Consistent marginals for the spin-(1, 3/2) XXZ comb

Each cell n ∈ ℤ has spins aₙ and bₙ of lengths 1 and 3/2 (ħ = 1), and

H = Σₙ [aˣₙaˣₙ₊₁ + aʸₙaʸₙ₊₁ − 0.5 aᶻₙaᶻₙ₊₁ + 1.5 (aˣₙbˣₙ + aʸₙbʸₙ) − 0.75 aᶻₙbᶻₙ].

Bound the ground-state energy per cell, e, by requiring a cluster's density matrix to look translation invariant.

Gaps and percentages come from the printed, rounded numbers, unless stated otherwise.

On the consecutive sites b₁, a₂, b₂, a₃, b₃ (written b₁…b₃), sharing each term equally among its copies gives

K = aˣ₂aˣ₃ + aʸ₂aʸ₃ − (1/2) aᶻ₂aᶻ₃ + (3/4) (aˣ₂bˣ₂ + aʸ₂bʸ₂ + aˣ₃bˣ₃ + aʸ₃bʸ₃) − (3/8) (aᶻ₂bᶻ₂ + aᶻ₃bᶻ₃),

whose translates add up to H. The lowest sectors of K begin at −3.45692 for total Sᶻ = ±½ (96 states), −3.45692 for ±3/2 (81) and −3.393 for ±5/2 (57). So e ≥ −3.4570 (bounds are verified and rounded outwards). Averaged over translations, the true state has the same reduced density matrix (marginal) on b₁a₂b₂ and b₂a₃b₃, and minimizing ⟨K⟩ under that condition raises the bound to −3.4115. To see what matters, each row below requires one more operator to have the same mean on all its copies in the cluster. Each was picked for its gain and simplicity, from up to 13 tried at that step.

operator | copies' means in the previous optimal density matrix | e ≥ | part of the full gain so far | lost if only this row is dropped (from unrounded values)
bˣₙaˣₙ₊₁ + bʸₙaʸₙ₊₁ | 0.00, 1.60 | −3.4211 | 79% | 23%
aˣₙbˣₙ + aʸₙbʸₙ | −1.682, −1.721 | −3.4187 | 84% | 2%
bˣₙ(aᶻₙ₊₁)²bˣₙ₊₁ + bʸₙ(aᶻₙ₊₁)²bʸₙ₊₁ | −1.086, −1.033 | −3.4179 | 86% | 1%
(bᶻₙ)² | 0.596, 0.568, 0.581 | −3.4178 | 86% | 2%
(aₙ·bₙ)² | 4.543, 4.553 | −3.4178 | 86% | under 0.1%
bᶻₙaᶻₙ₊₁ | −0.084, −0.067 | −3.4160 | 90% | 11%
bˣₙbˣₙ₊₁ + bʸₙbʸₙ₊₁ | −2.361, −2.284 | −3.4126 | 98% | 7%

The multipliers of these conditions add terms that cancel between translates. Rounded, they give the certificate

K′ = aˣ₂aˣ₃ + aʸ₂aʸ₃ − 0.5 aᶻ₂aᶻ₃ + 0.9 (aˣ₂bˣ₂ + aʸ₂bʸ₂) + 0.6 (aˣ₃bˣ₃ + aʸ₃bʸ₃) − 0.375 aᶻ₂bᶻ₂ − 0.375 aᶻ₃bᶻ₃ − 0.44 (bˣ₁aˣ₂ + bʸ₁aʸ₂) + 0.44 (bˣ₂aˣ₃ + bʸ₂aʸ₃) − 0.02 [bˣ₁(aᶻ₂)²bˣ₂ + bʸ₁(aᶻ₂)²bʸ₂] + 0.02 [bˣ₂(aᶻ₃)²bˣ₃ + bʸ₂(aᶻ₃)²bʸ₃] − 0.04 (bᶻ₂)² + 0.04 (bᶻ₃)² − 0.4 bᶻ₁aᶻ₂ + 0.4 bᶻ₂aᶻ₃ − 0.06 (bˣ₁bˣ₂ + bʸ₁bʸ₂) + 0.06 (bˣ₂bˣ₃ + bʸ₂bʸ₃).

The multiplier of (aₙ·bₙ)² rounds to zero. The lowest sectors of K′ begin at −3.4133 for total Sᶻ = ±½, −3.365 for ±3/2 and −3.254 for ±5/2. So e ≥ −3.4133. The last row's −3.4126 uses the multipliers before rounding, and the full −3.4115 uses all the conditions, in separate certificates.

Matrix-product states of bond dimension χ give e ≤ −3.346 (χ = 2), −3.358 (χ = 4) and −3.360 (χ = 8 to 32). The best product state found has −3.250, so the correlation energy is about 0.110. The table's three lower bounds impose no condition, equal means for the terms of H, and equal marginals. The gap from the third to −3.360 is given relative to the correlation energy.

best cluster tried of each length | states | no condition | terms of H | marginals | gap | time
a₁b₁a₂ | 36 | −3.503 | −3.503 | −3.501 | 128% | 0.4 s
a₁…b₂ | 144 | −3.457 | −3.457 | −3.457 | 88% | 0.1 s
b₁…b₃ | 576 | −3.4570 | −3.4570 | −3.4115 | 47% | 0.8 s
a₁…b₃ | 1728 | −3.406 | −3.401 | −3.397 | 34% | 11 s

Hence −3.397 ≤ e ≤ −3.360. The lower bound comes from the marginals on a₁…b₃, by a separate certificate that is not printed. On a₁…b₃, operators outside H close 10% of the gap left at −3.401.

uncertified mean (a selection) | optimum on 5 spins | on 6 | trial state
aˣₙaˣₙ₊₁ + aʸₙaʸₙ₊₁ | −1.065 | −1.035 | −1.003
aᶻₙaᶻₙ₊₁ | −0.087 | −0.060 | −0.047
aˣₙbˣₙ + aʸₙbʸₙ | −1.694 | −1.695 | −1.680
aᶻₙbᶻₙ | −0.201 | −0.200 | −0.186
bˣₙaˣₙ₊₁ + bʸₙaʸₙ₊₁ | 1.546 | 1.533 | 1.485
bˣₙ(aᶻₙ₊₁)²bˣₙ₊₁ + bʸₙ(aᶻₙ₊₁)²bʸₙ₊₁ | −1.067 | −1.069 | −1.041
(bᶻₙ)² | 0.581 | 0.593 | 0.614
(aₙ·bₙ)² | 4.519 | 4.514 | 4.442

The optimum has entropy 1.03 bits on b₁…b₃ but 1.97 on b₁a₂b₂, a drop that no translation-invariant state can have. On a₁…b₃ the drop is 0.83 bits.

With coefficient g on O = aᶻₙbᶻₙ, equal marginals within b₁…b₃ and freshly optimized trial states with χ ≤ 16 give:

g | e ≥ | e ≤ | product state | gap | ⟨O⟩ at the optimum | in the trial state
−0.375 | −3.496 | −3.439 | −3.250 | 30% | −0.248 | −0.238
−0.75 | −3.4115 | −3.360 | −3.250 | 47% | −0.201 | −0.186
−1.125 | −3.347 | −3.301 | −3.250 | 90% | −0.145 | −0.125
−1.5 | −3.304 | −3.269 | −3.250 | 184% | −0.090 | −0.039
−2.25 | −3.875001 | −3.874999 | −3.875000 | too little correlation energy | 1.500 | 1.500